Grand potential of free fermions on a two-dimensional net with coordination 2, 3 and 5 at T = 1/2

The infinite net has sites A to E in each cell (r₁,r₂). The bonds are A–B, A–C(−1,0), B–D, B–D(0,−1), C–C(0,1), C–E, C–E(0,−1), D–D(0,1), D–E and their translates, where a bare letter means cell 0. Spinless fermions hop with the one-particle matrix h, whose elements are −1 on every bond, at zero chemical potential. With Boltzmann's constant 1, bound W = −T ln 2 − Ω, where Ω is the grand potential per site.

Bounds are rounded outwards (lower ones down, upper ones up), and the gaps between them come from the printed numbers.

Over h's eigenvalues ε, Ω = ⟨ε⟩/2 − T⟨ln 2cosh(ε/2T)⟩. So W is the mean of g(x) = (1/2) ln cosh(√x) over the spectrum of x = h². As a sum of T ln(1 + x/ν²) over Matsubara frequencies ν, g has derivatives of alternating sign. The absolute entries of h map the site weights (2, 3, 5, 5, 4) to (8, 12, 20, 20, 15), at most 4 times as much, so x ≤ 16.

Summing the squares in a row of hᵏ gives the diagonal of h²ᵏ.
At A, h²: 2×1² = 2; h⁴: 2² + 6×1² = 10; h⁶: 6² + 4² + 20×1² = 72; h⁸: 3×10² + 4×8² + 4² + 2×3² + 15×2² + 18×1² = 668.
At B, h²: 3×1² = 3; h⁴: 3² + 9×1² = 18; h⁶: 2×7² + 4² + 6×2² + 16×1² = 154; h⁸: 18² + 2×14² + 2×12² + 4×10² + 8² + 3×4² + 8×3² + 6×2² + 18×1² = 1630.
At C, h²: 5×1² = 5; h⁴: 5² + 13×1² = 38; h⁶: 2×9² + 2×7² + 6² + 4² + 9×2² + 14×1² = 362.
At D, h²: 5×1² = 5; h⁴: 5² + 14×1² = 39; h⁶: 2×9² + 3×7² + 4² + 10×2² + 14×1² = 379.
At E, h²: 3×1² = 3; h⁴: 3² + 12×1² = 21; h⁶: 3×7² + 2×3² + 5×2² + 18×1² = 203.

For k = 0, 1, …, the moments mₖ = ⟨xᵏ⟩ begin 1, 18/5, 126/5, 234, 12934/5, 158878/5, 415242, 28152016/5. The means of (16 − x)xᵏ begin 62/5, 162/5, 846/5, 5786/5, 48066/5, 465838/5.

A Gauss, Radau or Lobatto rule replaces the spectrum by a few weighted nodes with the same moments up to order K, fixing none, one or both ends of x's range as nodes. The others are the roots of a polynomial that is orthogonal under the weight which vanishes at those ends. The rule integrates a Hermite interpolant of g, whose remainder has one sign, so rules with a node at 0 give lower bounds and the others upper bounds.
K = 1: Lobatto gives (31/40) g(0) + (9/40) g(16), so W ≥ 0.372.
   Gauss gives g(18/5), so W ≤ 0.614.
K = 2: Radau gives (17/35) g(0) + (18/35) g(7), so W ≥ 0.503.
   Radau gives 0.9263 g(81/31) + (153/2075) g(16) ≈ 0.446 + 0.122, so W ≤ 0.568.
K = 3: Lobatto gives (91/235) g(0) + 0.5757 g(47/9) + (18/485) g(16) ≈ 0 + 0.461 + 0.061, so W ≥ 0.522.
   Gauss, from the roots of 17x² − 199x + 288, gives 0.7707 g(1.692) + 0.22929 g(10.014) ≈ 0.262 + 0.284, so W ≤ 0.546.
K = 4: Radau, from the roots of 36x² − 593x + 1811, gives 0.3221 g(0) + 0.57574 g(4.0495) + 0.10211 g(12.423) ≈ 0 + 0.38485 + 0.14461, so W ≥ 0.5294.
   Radau, from the roots of 1638x² − 13855x + 13851, gives 0.63762 g(1.1583) + 0.3376 g(7.300) + 0.024826 g(16) ≈ 0.1572 + 0.3398 + 0.0411, so W ≤ 0.5381.
K = 5: Lobatto, from the roots of 27702x² − 361467x + 898255, gives 0.28625 g(0) + 0.53978 g(3.3399) + 0.15678 g(9.7085) + 0.017194 g(16) ≈ 0 + 0.31305 + 0.19007 + 0.02843, so W ≥ 0.5315.
   Gauss, from the roots of 52506x³ − 1044045x² + 4738505x − 3035088, gives 0.51947 g(0.7643) + 0.41545 g(5.590) + 0.065082 g(13.53) ≈ 0.0887 + 0.3490 + 0.0972, so W ≤ 0.5349.
K = 6: Radau, from the roots of 758772x³ − 17785710x² + 112919895x − 179587951, gives 0.2435 g(0) + 0.445873 g(2.41325) + 0.26047 g(6.984) + 0.050195 g(14.043) ≈ 0 + 0.20155 + 0.25456 + 0.07667, so W ≥ 0.5327.
   Radau, from the roots of 5142512x³ − 88615050x² + 348720485x − 181918721, gives 0.46945 g(0.61409) + 0.43482 g(4.9279) + 0.08415 g(11.69) + 0.01158 g(16) ≈ 0.06571 + 0.33448 + 0.11474 + 0.01915, so W ≤ 0.5341.

Gaps are relative to the last row's midpoint, W ≈ 0.533, and some odd K are skipped.
K | W ≥ | W ≤ | gap/W
6 | 0.5327 | 0.5341 | 0.26%
7 | 0.53311 | 0.53365 | 0.10%
8 | 0.53329 | 0.53352 | 0.043%
10 | 0.533377 | 0.533416 | 0.0073%
12 | 0.5333944 | 0.5334013 | 0.0013%
14 | 0.5333973 | 0.5333987 | 0.00026%
16 | 0.53339790 | 0.53339814 | 4.5×10⁻⁵%
These rules and 20 exact moments took 0.2 s. The high-temperature series begins 9/10 − 21/20 + 13/5 − 109939/12600 ≈ −6.275, with growing terms. At K = 8, knowing only x ≤ 32 gives W ≤ 0.53359, and having no ceiling W ≤ 0.53365, which multiply the gap by 1.3 and 1.6.

Now reverse the hopping's sign on the B–D(0,−1) and D–E bonds.
At A, h²: 2×1² = 2; h⁴: 2² + 6×1² = 10; h⁶: 6² + 4² + 20×1² = 72.
At B, h²: 3×1² = 3; h⁴: 3² + 9×1² = 18; h⁶: 2×7² + 4² + 5×2² + 16×1² = 150.
At C, h²: 5×1² = 5; h⁴: 5² + 13×1² = 38; h⁶: 2×9² + 2×7² + 6² + 4² + 8×2² + 14×1² = 358.
At D, h²: 5×1² = 5; h⁴: 5² + 14×1² = 39; h⁶: 2×9² + 3×7² + 4² + 8×2² + 14×1² = 371.
At E, h²: 3×1² = 3; h⁴: 3² + 12×1² = 21; h⁶: 3×7² + 2×3² + 3×2² + 18×1² = 195.
The moments become 1, 18/5, 126/5, 1146/5, 11942/5, 133438/5, …, first differing at m₃. With the same K for both models, it takes K = 8 to prove that this raises Ω, by W ≤ 0.53323 against the old bound, W ≥ 0.53329.